Anticommutation bounds for the Kitaev–Ising model on an 11-site fragment of the square lattice

With Pauli matrices X, Y, Z on 11 sites, H is the sum of
−ZᵢZⱼ − 3XᵢXⱼ on i–j = 3–6, 4–5, 7–8, 9–10
−ZᵢZⱼ − 3YᵢYⱼ on i–j = 2–3, 4–8, 5–6, 10–11
−4ZᵢZⱼ on i–j = 1–3, 2–5, 7–10, 8–11
Bound its lowest eigenvalue E₀.

Bounds, including those on the stars' eigenvalues, are rounded outwards (lower ones down, upper ones up). Percentages come from the printed bounds.

The 20 terms alone give E₀ ≥ −8×1 − 8×3 − 4×4 = −48. If strings P anticommute in pairs, (Σ cP)² = Σ c². Split H into such groups, and add up their minima:
  −3X₃X₆ − 3Y₂Y₃ − 4Z₁Z₃ ≥ −√34
  −3X₄X₅ − 3Y₅Y₆ − 4Z₂Z₅ ≥ −√34
  −3X₇X₈ − 3Y₄Y₈ − 4Z₈Z₁₁ ≥ −√34
  −3X₉X₁₀ − 3Y₁₀Y₁₁ − 4Z₇Z₁₀ ≥ −√34
  the 8 terms left, one by one, ≥ −8
So E₀ ≥ −8×1 − 4×√34 ≥ −31.324.

Or split H into stars, each with half of each of one site's bonds. Their lowest eigenvalues are at least −2 for {1,9}, −3.001 for {2,7,11}, −3.779 for {3,5,8,10} and −2.68 for {4,6}, so E₀ ≥ −33.479.

From above, take a stabilizer state with Z₃Z₆ = Z₄Z₅ = Z₇Z₈ = Z₉Z₁₀ = Z₂Z₃ = Z₄Z₈ = Z₅Z₆ = Z₁₀Z₁₁ = Z₁Z₃ = Z₇Z₁₀ = +1. Then Z₂Z₅ = Z₃Z₆·Z₂Z₃·Z₅Z₆ = +1 and Z₈Z₁₁ = Z₇Z₈·Z₁₀Z₁₁·Z₇Z₁₀ = +1. The other 8 terms average 0, as each anticommutes with one of these (X₃X₆ with Z₂Z₃, X₄X₅ with Z₄Z₈, X₇X₈ with Z₄Z₈, X₉X₁₀ with Z₁₀Z₁₁, Y₂Y₃ with Z₃Z₆, Y₄Y₈ with Z₄Z₅, Y₅Y₆ with Z₃Z₆, Y₁₀Y₁₁ with Z₉Z₁₀). So E₀ ≤ −4×4 − 8×1 = −24.

A Lanczos vector on 2048 states certifies E₀ ≤ −29.15674. Relative to that upper bound, the groups are 7.4% off, the stars 15% and the stabilizer state 18%. A moment bound minimizes ⟨H⟩ requiring only ⟨O†O⟩ ≥ 0, for O in the span of 1 and:
  the 33 single Paulis (103 moments after symmetry): no gain over −48
  the 20 terms, knowing only which anticommute (Lovász): E₀ ≥ −30.297, 3.9% off
  the terms, with their true products (175 moments): E₀ ≥ −30.261, 3.8% off
  + all strings on a site or bond (668 moments, 0.2 s): E₀ ≥ −29.575, 1.4% off
  + products of touching terms (1199 moments, 0.8 s): E₀ ≥ −29.190, 0.11% off
  + products of any two terms (3379 moments, 14 s): E₀ ≥ −29.1569, <0.001% off

Uncertified means of each type of term:
term | Lovász | last relaxation | a ground state
ZZ on 3–6, 4–5, 7–8, … | 0.885 | 0.862 | 0.862
XX | 0.466 | 0.423 | 0.423
ZZ on 2–3, 4–8, 5–6, … | 0.885 | 0.843 | 0.843
YY | 0.466 | 0.388 | 0.388
ZZ on 1–3, 2–5, 7–10, … | 0.753 | 0.787 | 0.787